A donor at the edge of a square quantum well in a magnetic field

An electron between hard walls at z = 0 and 1 has H = ½(p + A)² − 1/r, with r measured from z = 0 on the axis, and A = (−y, x), in effective atomic units. In the continuum, enclose E, the lowest level with L_z = −1, measured from ½π² + 1.

Bounds are rounded outwards (lower ones down, upper ones up), with the costs Δ rounded down, and θ and the lowest K up. Percentages come from the printed bounds, and the one after “at most” is rounded up.

With ρ the distance in the plane, 1/r ≤ 1/ρ, and dropping the diamagnetic term gives the two-dimensional level n = 3/2, E ≥ −2/9 − 2, the last term being B(L_z − 1)/2.

Subband n is sin(nπz). The next six subbands, 2, 3, 4, 5, 6 and 7, cost 3, 8, 15, 24, 35 and 48 times ½π² more than the lowest, or at least Δ = 14.8, 39.4, 74, 118, 172 and 236. Hydrogen's ground state and the diamagnetic inequality give ⟨1/r⟩ ≤ √(2⟨K⟩) for the whole kinetic energy K. The ratio of that bound to K's excess over the threshold falls as K grows. So in the higher subbands it is greatest at their lowest K, about 20.8, where it's √41.6/14.8 ≤ θ = 0.44. So 0.56Δ is left after the attraction. Let V(ρ) be the elements of 1/r from the lowest subband, with V₁ the diagonal one. Keeping that subband alone, the planar well of depth V₁ bounds E from above. Completing a square with each higher subband's remaining cost gives the deeper well W = V₁ + ΣV²/(0.56Δ), which bounds it from below. The table shows three of the V. Its W sums five, unrounded, and charges the rest of the variance to the sixth Δ.
ρ | 1/ρ | V₁ | V to 2 | V to 3 | V to 4 | variance of 1/r | W | 2.06/ρ − 1.654 + 0.5ρ²
0.04 | 25.0 | 2.40 | 1.1 | 0.60 | 0.43 | 2.0 | 2.57 | 49.8
0.06 | 16.7 | 2.36 | 1.0 | 0.54 | 0.37 | 1.7 | 2.51 | 32.7
0.1 | 10.0 | 2.28 | 0.94 | 0.43 | 0.27 | 1.2 | 2.40 | 19.0
0.2 | 5.00 | 2.04 | 0.67 | 0.22 | 0.11 | 0.51 | 2.10 | 8.67
0.3 | 3.33 | 1.81 | 0.47 | 0.10 | 0.043 | 0.24 | 1.84 | 5.26
0.4 | 2.50 | 1.60 | 0.34 | 0.044 | 0.019 | 0.12 | 1.62 | 3.58
0.7 | 1.43 | 1.16 | 0.13 | −0.0030 | 0.0046 | 0.017 | 1.16 | 1.53
1 | 1.00 | 0.889 | 0.061 | −0.0059 | 0.0026 | 0.0037 | 0.890 | 0.906
2 | 0.500 | 0.484 | 0.010 | −0.0018 | 6.6e-4 | 1.0e-4 | 0.484 | 1.38
3 | 0.333 | 0.328 | 0.0032 | −6.2e-4 | 2.3e-4 | 1.0e-5 | 0.328 | 3.53
The last column is proved to exceed W, so E ≥ −2 + 1.654 − 2.06²/(2·1.5²) ≥ −1.290. The mean squared separation along z is 1·(1/3 − 0.5/π²) ≈ 0.2827, so far out V₁ ≈ 1/ρ − 0.141/ρ³.

Fine staircases put V₁'s level between −0.80062 and −0.80036, so E ≤ −0.80036. All the V² add up to the variance of 1/r in the lowest subband, so W's sum can stop after a few terms, with the remainder charged to the next Δ:
terms | next Δ | lower | gap/binding | seconds
0 | 14.8 | −0.80202 | 0.21% | 0.4
1 | 39.4 | −0.80199 | 0.20% | 0.4
2 | 74 | −0.80199 | 0.20% | 0.4
3 | 118 | −0.80199 | 0.20% | 0.4
5 | 236 | −0.80199 | 0.20% | 0.4
So one subband misses at most 0.21% of the binding energy, which is taken at the upper bound. The staircases' own error is 16% of the last gap.

The one-subband state has ⟨ρ⟩ ≈ 1.22 and ⟨V₁⟩ ≈ 0.830, and ⟨V²⟩/Δ is 0.011/14.8 ≈ 7.4e-4 for 2, 3.2e-4/39.4 ≈ 8.1e-6 for 3, 8.3e-5/74 ≈ 1.1e-6 for 4, 1.5e-5/118 ≈ 1.3e-7 for 5 and 6.1e-6/172 ≈ 3.5e-8 for 6 (uncertified).

Moving the donor (at the centre only odd n couple):
its z | θ | lower | upper | gap/binding
0.5 | 0.25 | −0.927857 | −0.927299 | 0.060%
0.375 | 0.44 | −0.91767 | −0.91638 | 0.14%
0.25 | 0.44 | −0.88888 | −0.88681 | 0.23%
0.125 | 0.44 | −0.84784 | −0.84582 | 0.24%
0 | 0.44 | −0.80199 | −0.80036 | 0.20%
−0.25 | 0.44 | −0.71202 | −0.71098 | 0.15%